Temple and Schur bounds for Fe₄ as a sulfide-bridged cubane

Sites 1, 2 are Fe³⁺ (s = 5/2); sites 3, 4 are Fe²⁺ (s = 2). H = Σ J Sᵢ·Sⱼ over 6 bonds (model values, cm⁻¹):
J = 220 on 1–2
J = 150 on 3–4
J = 120 on 1–3
J = 100 on 1–4, 2–3, 2–4
Bound E(S), the lowest energy of total spin S, and find the ground state's spin.

Bounds are rounded outwards (lower ones down, upper ones up), and the squared elements w and the terms of Schur's sum are rounded up. Errors and differences come from the printed numbers.

With S(…) summing spins, H is H₀ = 220 S₁·S₂ + 150 S₃·S₄ + 100 S(1,2)·S(3,4) plus V = 20 S₁·S₃. If S(1,2) and S(3,4) have spins a and b, H₀ has Kambe's levels ε = 60 a(a+1) + 25 b(b+1) + 50 S(S+1) − 2825. Also 20 S₁·S₃ ≥ −20×2×(5/2 + 1) = −140.

By Weyl, a sector's nth level is at least its nth ε − 140; ρ is this bound for n = 2. Its first Kambe state has ⟨H⟩ = η ≥ E, where each bond of V adds J × projection factors × the dot product of the groups it joins. V's squared elements w to other states follow from 6j symbols, and only nonzero ones are listed. Temple gives E ≥ η − Σw/(ρ − η) if η < ρ. The Schur complement gives E ≥ L if L < ρ and Σ w/(ε − 140 − L) ≤ η − L.

S = 0, 5 multiplets: (a, b) = (0, 0) at ε = −2825, (1, 1) at −2655, (2, 2) at −2315, (3, 3) at −1805, …
  η = −2825 + 0 = −2825, and ρ = −2795.
  To (1, 1) at −2655: w = 20²×35/2 = 7000
  Temple: E ≥ −2825 − 7000/30 ≥ −3058.4, worse than Weyl's −2965.
  Schur: L = −2895.1 works, as 7000/100.1 ≤ 69.94 ≤ 70.1.

S = 1, 13 multiplets: (a, b) = (0, 1) at ε = −2675, (1, 0) at −2605, (1, 1) at −2555, (1, 2) at −2455, …
  η = −2675 + 0 = −2675, and ρ = −2745.
  To (1, 0) at −2605: w = 20²×35/6 < 2334
  To (1, 1) at −2555: w = 20²×35/24 < 583.4
  To (1, 2) at −2455: w = 20²×245/24 < 4084
  Temple fails, as η ≥ ρ.
  Schur: L = −2777.2 works, as 2334/32.2 + 583.4/82.2 + 4084/182.2 ≤ 72.49 + 7.1 + 22.42 = 102.01 ≤ 102.2.

Diagonalization certifies −2862.148 ≤ E(0) ≤ −2862.147. Errors from that upper end, relative to η − E ≈ −2825 + 2862.147 = 37.147, with Schur and Ritz keeping the lowest Kambe states exactly:
  Weyl: ≥ −2965 (277%)
  Temple: ≥ −3058.4 (528%)
  1 state: ≥ −2895.1 (89%), ≤ −2825 (100%)
  2 states: ≥ −2862.53 (1.0%), ≤ −2860.7 (3.9%)
  3 states: ≥ −2862.149 (<0.01%), ≤ −2862.139 (0.022%)
Second-order perturbation theory, −2825 − 7000/170 ≈ −2866.2, is too low by 11% of η − E.

For other spins Weyl gives E(2) ≥ −2515 from (0, 2), E(3) ≥ −2095 from (1, 2), E(4) ≥ −1545 from (1, 3), and no less for the rest. So S = 0 is lowest, by between −2777.2 + 2862.147 = 84.947 and −2675 + 2862.148 = 187.148 cm⁻¹.